Bounding H² instead of H: a cluster–Ising model on an open chain of three sites

Each site has a spin ½ with Pauli matrices X, Y, Z, and a string is a product of these. Enclose the lowest eigenvalue E₀ of
  (a) H = −X₁Z₂ − Z₁X₂Z₃ − Z₂X₃ + 4Z₁Z₂ + 4Z₂Z₃
  (b) H = −2X₁Z₂ − 2Z₁X₂Z₃ − 2Z₂X₃ − 4Z₁Z₂ − 3Z₂Z₃
  (c) H = −4X₁Z₂ − 2Z₁X₂Z₃ − 4Z₂X₃ + Z₁Z₂ + Z₂Z₃

Bounds, including intermediate ones, are rounded outwards (lower ones down, upper ones up). Percentages come from the rounded numbers as printed.

(a) A sum Σ aP of mutually anticommuting strings squares to Σ a², so it is at least −√(Σ a²). Splitting the terms into such groups,
  4Z₁Z₂ − Z₁X₂Z₃ ≥ −√(16 + 1) = −√17
  −Z₂X₃ + 4Z₂Z₃ ≥ −√(1 + 16) = −√17
  −X₁Z₂ ≥ −1
and E₀ ≥ −1 − 2√17 ≥ −9.2463.

In H², only commuting pairs leave cross terms:
  2(−X₁Z₂)(−Z₁X₂Z₃) = 2Y₁Y₂Z₃
  2(−X₁Z₂)(−Z₂X₃) = 2X₁X₃
  2(−X₁Z₂)(4Z₂Z₃) = −8X₁Z₃
  2(−Z₁X₂Z₃)(−Z₂X₃) = 2Z₁Y₂Y₃
  2(−Z₂X₃)(4Z₁Z₂) = −8Z₁X₃
  2(4Z₁Z₂)(4Z₂Z₃) = 32Z₁Z₃
So H² = 35 + 2Y₁Y₂Z₃ + 2X₁X₃ − 8X₁Z₃ + 2Z₁Y₂Y₃ − 8Z₁X₃ + 32Z₁Z₃.

Grouping again,
  −8Z₁X₃ + 32Z₁Z₃ + 2Z₁Y₂Y₃ ≤ √(64 + 1024 + 4) = 2√273
  −8X₁Z₃ + 2Y₁Y₂Z₃ ≤ √(64 + 4) = 2√17
  2X₁X₃ ≤ 2
Thus H² ≤ 37 + 2√17 + 2√273 and E₀ ≥ −8.8483.

Squaring once more helps. B = H² − 35 has B² = 1164 + 8Z₁Y₂Y₃ + 8X₁X₃ + 32X₁Y₂Y₃ + 8Y₁Y₂Z₃ + 32Y₁Y₂X₃, where
  32Y₁Y₂X₃ + 8Y₁Y₂Z₃ ≤ √(1024 + 64) = 8√17
  32X₁Y₂Y₃ + 8Z₁Y₂Y₃ ≤ √(1024 + 64) = 8√17
  8X₁X₃ ≤ 8
so B ≤ 35.1848 and E₀ ≥ −8.3777.

For an upper bound, take the state (unnormalized, with Z = 1 on ↑):
  |↑↑↑⟩ + |↑↑↓⟩ + 7|↑↓↑⟩ − |↑↓↓⟩ + |↓↑↑⟩ + 7|↓↑↓⟩ − |↓↓↑⟩ + |↓↓↓⟩ on sites 1, 2 and 3, with ⟨X₁Z₂⟩ = ⟨Z₂X₃⟩ = ⟨Z₁X₂Z₃⟩ = 4/13, ⟨Z₁Z₂⟩ = ⟨Z₂Z₃⟩ = −12/13
This gives ⟨H⟩ = −4/13 − 4/13 − 4/13 + 4·(−12/13) + 4·(−12/13) = −108/13 ≤ −8.3076.

Hence −8.3777 ≤ E₀ ≤ −8.3076, a gap of 0.84% of the trial energy's depth below the spectrum's mean (at 0). Numerically (uncertified) E₀ ≈ −8.3717, so the upper bound has 91% of the slack.

(b) Grouping the terms,
  −4Z₁Z₂ − 2Z₁X₂Z₃ ≥ −√(16 + 4) = −2√5
  −2Z₂X₃ − 3Z₂Z₃ ≥ −√(4 + 9) = −√13
  −2X₁Z₂ ≥ −2
and E₀ ≥ −2 − 2√5 − √13 ≥ −10.0777.

The cross terms are
  2(−2X₁Z₂)(−2Z₁X₂Z₃) = 8Y₁Y₂Z₃
  2(−2X₁Z₂)(−2Z₂X₃) = 8X₁X₃
  2(−2X₁Z₂)(−3Z₂Z₃) = 12X₁Z₃
  2(−2Z₁X₂Z₃)(−2Z₂X₃) = 8Z₁Y₂Y₃
  2(−2Z₂X₃)(−4Z₁Z₂) = 16Z₁X₃
  2(−4Z₁Z₂)(−3Z₂Z₃) = 24Z₁Z₃
So H² = 37 + 8Y₁Y₂Z₃ + 8X₁X₃ + 12X₁Z₃ + 8Z₁Y₂Y₃ + 16Z₁X₃ + 24Z₁Z₃.

Grouping again,
  16Z₁X₃ + 24Z₁Z₃ + 8Z₁Y₂Y₃ ≤ √(256 + 576 + 64) = 8√14
  12X₁Z₃ + 8Y₁Y₂Z₃ ≤ √(144 + 64) = 4√13
  8X₁X₃ ≤ 8
Thus H² ≤ 45 + 4√13 + 8√14 and E₀ ≥ −9.4529.

Squaring once more helps. B = H² − 37 has B² = 1168 + 128Z₁Y₂Y₃ + 128X₁X₃ − 256X₁Y₂Y₃ + 128Y₁Y₂Z₃ − 192Y₁Y₂X₃, where
  −192Y₁Y₂X₃ + 128Y₁Y₂Z₃ ≤ √(36864 + 16384) = 64√13
  −256X₁Y₂Y₃ + 128Z₁Y₂Y₃ ≤ √(65536 + 16384) = 128√5
  128X₁X₃ ≤ 128
so B ≤ 42.5791 and E₀ ≥ −8.9208.

For an upper bound, take the state:
  5|↑↑↑⟩ + 2|↑↑↓⟩ + |↑↓↑⟩ − 2|↑↓↓⟩ + 2|↓↑↑⟩ + |↓↑↓⟩ − 2|↓↓↑⟩ + 5|↓↓↓⟩ on sites 1, 2 and 3, with ⟨X₁Z₂⟩ = ⟨Z₁Z₂⟩ = ⟨Z₂X₃⟩ = ⟨Z₂Z₃⟩ = 12/17, ⟨Z₁X₂Z₃⟩ = 9/17
This gives ⟨H⟩ = −2·(12/17) − 2·(9/17) − 2·(12/17) − 4·(12/17) − 3·(12/17) = −150/17 ≤ −8.8235.

Hence −8.9208 ≤ E₀ ≤ −8.8235, a gap of 1.1% of the trial energy's depth below the spectrum's mean (at 0). Numerically E₀ ≈ −8.8691, so the lower bound has 53% of the slack.

(c) Grouping the terms,
  −4X₁Z₂ + Z₁Z₂ ≥ −√(16 + 1) = −√17
  −4Z₂X₃ + Z₂Z₃ ≥ −√(16 + 1) = −√17
  −2Z₁X₂Z₃ ≥ −2
and E₀ ≥ −2 − 2√17 ≥ −10.2463.

The cross terms are
  2(−4X₁Z₂)(−2Z₁X₂Z₃) = 16Y₁Y₂Z₃
  2(−4X₁Z₂)(−4Z₂X₃) = 32X₁X₃
  2(−4X₁Z₂)(Z₂Z₃) = −8X₁Z₃
  2(−2Z₁X₂Z₃)(−4Z₂X₃) = 16Z₁Y₂Y₃
  2(−4Z₂X₃)(Z₁Z₂) = −8Z₁X₃
  2(Z₁Z₂)(Z₂Z₃) = 2Z₁Z₃
So H² = 38 + 16Y₁Y₂Z₃ + 32X₁X₃ − 8X₁Z₃ + 16Z₁Y₂Y₃ − 8Z₁X₃ + 2Z₁Z₃.

Grouping again,
  32X₁X₃ − 8Z₁X₃ ≤ √(1024 + 64) = 8√17
  −8X₁Z₃ + 2Z₁Z₃ + 16Y₁Y₂Z₃ ≤ √(64 + 4 + 256) = 18
  16Z₁Y₂Y₃ ≤ 16
Thus H² ≤ 72 + 8√17 and E₀ ≥ −10.2463.

Squaring once more helps. B = H² − 38 has B² = 1668 + 1024Z₁Y₂Y₃ + 512X₁X₃ + 256X₁Y₂Y₃ + 1024Y₁Y₂Z₃ + 256Y₁Y₂X₃, where
  256Y₁Y₂X₃ + 1024Y₁Y₂Z₃ ≤ √(65536 + 1048576) = 256√17
  256X₁Y₂Y₃ + 1024Z₁Y₂Y₃ ≤ √(65536 + 1048576) = 256√17
  512X₁X₃ ≤ 512
so B ≤ 65.506 and E₀ ≥ −10.1738.

For an upper bound, take the state:
  5|↑↑↑⟩ + 6|↑↑↓⟩ + 7|↑↓↑⟩ − 6|↑↓↓⟩ + 6|↓↑↑⟩ + 7|↓↑↓⟩ − 6|↓↓↑⟩ + 5|↓↓↓⟩ on sites 1, 2 and 3, with ⟨X₁Z₂⟩ = ⟨Z₂X₃⟩ = 72/73, ⟨Z₁Z₂⟩ = ⟨Z₂Z₃⟩ = −12/73, ⟨Z₁X₂Z₃⟩ = 71/73
This gives ⟨H⟩ = −4·(72/73) − 2·(71/73) − 4·(72/73) − 12/73 − 12/73 = −742/73 ≤ −10.1643.

Hence −10.1738 ≤ E₀ ≤ −10.1643, a gap of 0.093% of the trial energy's depth below the spectrum's mean (at 0). Numerically E₀ ≈ −10.16608, so the lower bound has 81% of the slack.